Exactly solvable pieces for the spin-3/2 Heisenberg model on the Lieb lattice

Spins 3/2 sit on the infinite Lieb lattice (a square lattice with an extra site on every bond). Its 2D cell has three sites (A, B1, B2), and B1(0,1) is B1 shifted by (0,1) cells. Each cell's four bonds are equivalent, with J = 1: A–B1, A–B1(0,1), A–B2, A–B2(1,0).
H = Σ J Sᵢ·Sⱼ counts each bond once, with ħ = 1. Bound the ground-state energy per site, e.

Decimal bounds are rounded outwards (lower ones down, upper ones up). Gaps and percentages come from the printed numbers.

Let c be the mean of ⟨S·S⟩ over the bonds. There are 4/3 bonds per site, so e = (4/3)c. An operator inequality on a small piece, averaged over its symmetry copies, constrains c in any state. Minimizing e under such constraints gives a lower bound. A piece's sites are numbered as listed, and a sum of spins shares its letter with its quantum number.

Single bonds allow −15/4 ≤ c ≤ 9/4, so e ≥ −5, with the optimum c = −15/4.

Stars.
(a) On the four-arm star {A, B1, B2, B1(0,1), B2(1,0)}, K = S₂+S₃+S₄+S₅ and T = S₁+K give S₁·K = (1/2)T(T+1) − (1/2)K(K+1) − 15/8, with minimum −21/2 at (K, T) = (6, 9/2) (next −9 at (5, 7/2), then −15/2 at (4, 5/2)). Its four bonds give 4c ≥ −21/2, which the last optimum's −15 violates.
By (a), e = (1/3)(4c) ≥ −7/2, now at c = −21/8.

Trial states give upper bounds.
Put B1 and B2 down and A up in every cell. Then 4 of 4 bonds are antiparallel, so c = −9/4 and e ≤ −3.
On each antiparallel bond, with i up and j down, now apply exp(−2iθ SˣᵢSʸⱼ), and write s = sin θ, u = cos θ. These gates commute, and a partner of spin S shortens a site's mean spin by u^(2S). Summing 2S over a site's partners gives m = 12 (A) and 6 (B1, B2). With g = uᵐ⁻¹, a gated bond's ⟨S·S⟩ is multiplied by gᵢgⱼ + s(gᵢ + gⱼ):
  c = −(9/4)u¹⁶ − (9/4)su⁵ − (9/4)su¹¹
At s = 0.12, c ≈ −2.5132 and e ≤ −3.3509.

Each row keeps the pieces above it, except in the last column. Gaps run from the exact fractions above to the −3.3509 of the gated state, relative to its magnitude.
pieces added | inequalities kept for these pieces (the strongest for each left side) | e ≥ | gap | e ≥ from these and single bonds
single bonds | 2 | −5.0000 | 49% | −5.0000
stars | 1 | −3.5000 | 4.4% | −3.5000

So −3.5000 ≤ e ≤ −3.3509.